Proving the ground-state spin of a five-site cluster with seven bonds as a site energy varies

The five sites have one orbital each, and the seven bonds are 1–2–3–4–5, 1–4, 2–4 and 2–5. The Hamiltonian is H = −Σ tᵢⱼhᵢⱼ + U Σ nᵢ↑nᵢ↓, where hᵢⱼ = Σσ (c†ᵢσ cⱼσ + h.c.) hops along a bond. The hopping tᵢⱼ is 0.5 on 2–4, and 1 on the other bonds, with U = 4.

Let H(λ) be this Hamiltonian with the energy of sites 1 and 3 raised by λ. E(S) is the finite model's lowest energy with four electrons and total spin S. Which spin is lowest at each point of 0 ≤ λ ≤ 5?

Lower bounds are rounded down (after a tiny safety margin that can shift even round values), intervals where the spin is proved are rounded inwards, and those that contain a crossing outwards. Percentages come from the printed intervals.

Values on a grid prove nothing in between, but each E is a minimum of functions linear in λ, and so is concave. It therefore lies above the chord through any two lower bounds, between their points, and below the straight line ⟨H(λ)⟩ of any one trial state, whose slope is that state's occupation of the shifted sites. The lower bounds below come from verified Cholesky factorizations (the numbers of multiplets are 50 for S = 0 and 45 for S = 1; 0.1 s in all), and the lines from the lowest state at each point, rounded upwards.

λ | E(0) ≥ | line above E(0) | E(1) ≥ | line above E(1) | other spins ≥
0 | −3.4894 | −3.4893 + 1.71λ | −3.9759 | −3.9758 + 1.8357λ | −2.2123
1 | −2.2121 | −3.2138 + 1.0019λ | −2.2202 | −3.8914 + 1.6713λ | −0.6606
1.05 | −2.1622 | −3.2075 + 0.9957λ | −2.1368 | −3.8824 + 1.6625λ | −0.5873
2 | −1.2711 | −3.0316 + 0.8803λ | −1.1223 | −2.8066 + 0.8423λ | 0.7323
3 | −0.4533 | −2.7145 + 0.7538λ | −0.3712 | −2.3573 + 0.6621λ | 1.9999
3.6 | −0.0250 | −2.4494 + 0.6735λ | −0.0046 | −2.0241 + 0.561λ | 2.7180
3.8 | 0.1070 | −2.3486 + 0.6463λ | 0.1044 | −1.9058 + 0.5291λ | 2.9521
4 | 0.2335 | −2.2419 + 0.6189λ | 0.2071 | −1.7854 + 0.4982λ | 3.1838
5 | 0.7848 | −1.6415 + 0.4853λ | 0.6348 | −1.18 + 0.363λ | 4.3143

The lines above E(1) from λ = 4 and 5 meet at λ ≈ 4.4778, at a height of 0.4454. The nearest rival chord, under E(0), is at 0.4969 there and clears both ends too, so S = 1 on that whole interval. Between λ = 3.8 and 3.6, the chord under E(0) minus the line −1.9058 + 0.5291λ above E(1) goes from 0.00222 to −0.02396, which gives S = 1 from 3.8 down to 3.7831. Between λ = 2 and 1.05, the chord under E(1) minus the line −3.0316 + 0.8803λ above E(0) goes from 0.1487 to −0.029515, which gives S = 0 from 2 down to 1.208. The points were chosen one at a time, each near the middle of a long stretch that was still open. Using every interval's chords and the lines from its two ends, they decide this much:

point added | proved | share of the range left open
0 and 5 | S = 1 on (0, 0.49) and (4.7, 5) | 84%
2 | S = 1 on (0, 0.66) and (4.54, 5); S = 0 on (1.73, 2.5) | 62%
4 | S = 1 on (0, 0.66) and (3.9, 5); S = 0 on (1.73, 2.68) | 46%
3 | S = 1 on (0, 0.66) and (3.87, 5); S = 0 on (1.73, 3.46) | 30%
1 | S = 1 on (0, 1.01) and (3.87, 5); S = 0 on (1.09, 3.46) | 9.8%
3.6 | S = 1 on (0, 1.01) and (3.83, 5); S = 0 on (1.09, 3.74) | 3.4%
3.8 | S = 1 on (0, 1.01) and (3.79, 5); S = 0 on (1.09, 3.77) | 2.0%
1.05 | S = 1 on (0, 1.0118) and (3.7831, 5); S = 0 on (1.0125, 3.7709) | 0.26%

The triplet and the singlet cross somewhere in 1.0118 ≤ λ ≤ 1.0125. At λ = 1 their lines' slopes are 1.6713 and 1.0019, so raising λ favours the singlet. The singlet and the triplet cross somewhere in 3.7709 ≤ λ ≤ 3.7831. At λ = 3.8 their lines' slopes are 0.6463 and 0.5291, so raising λ favours the triplet.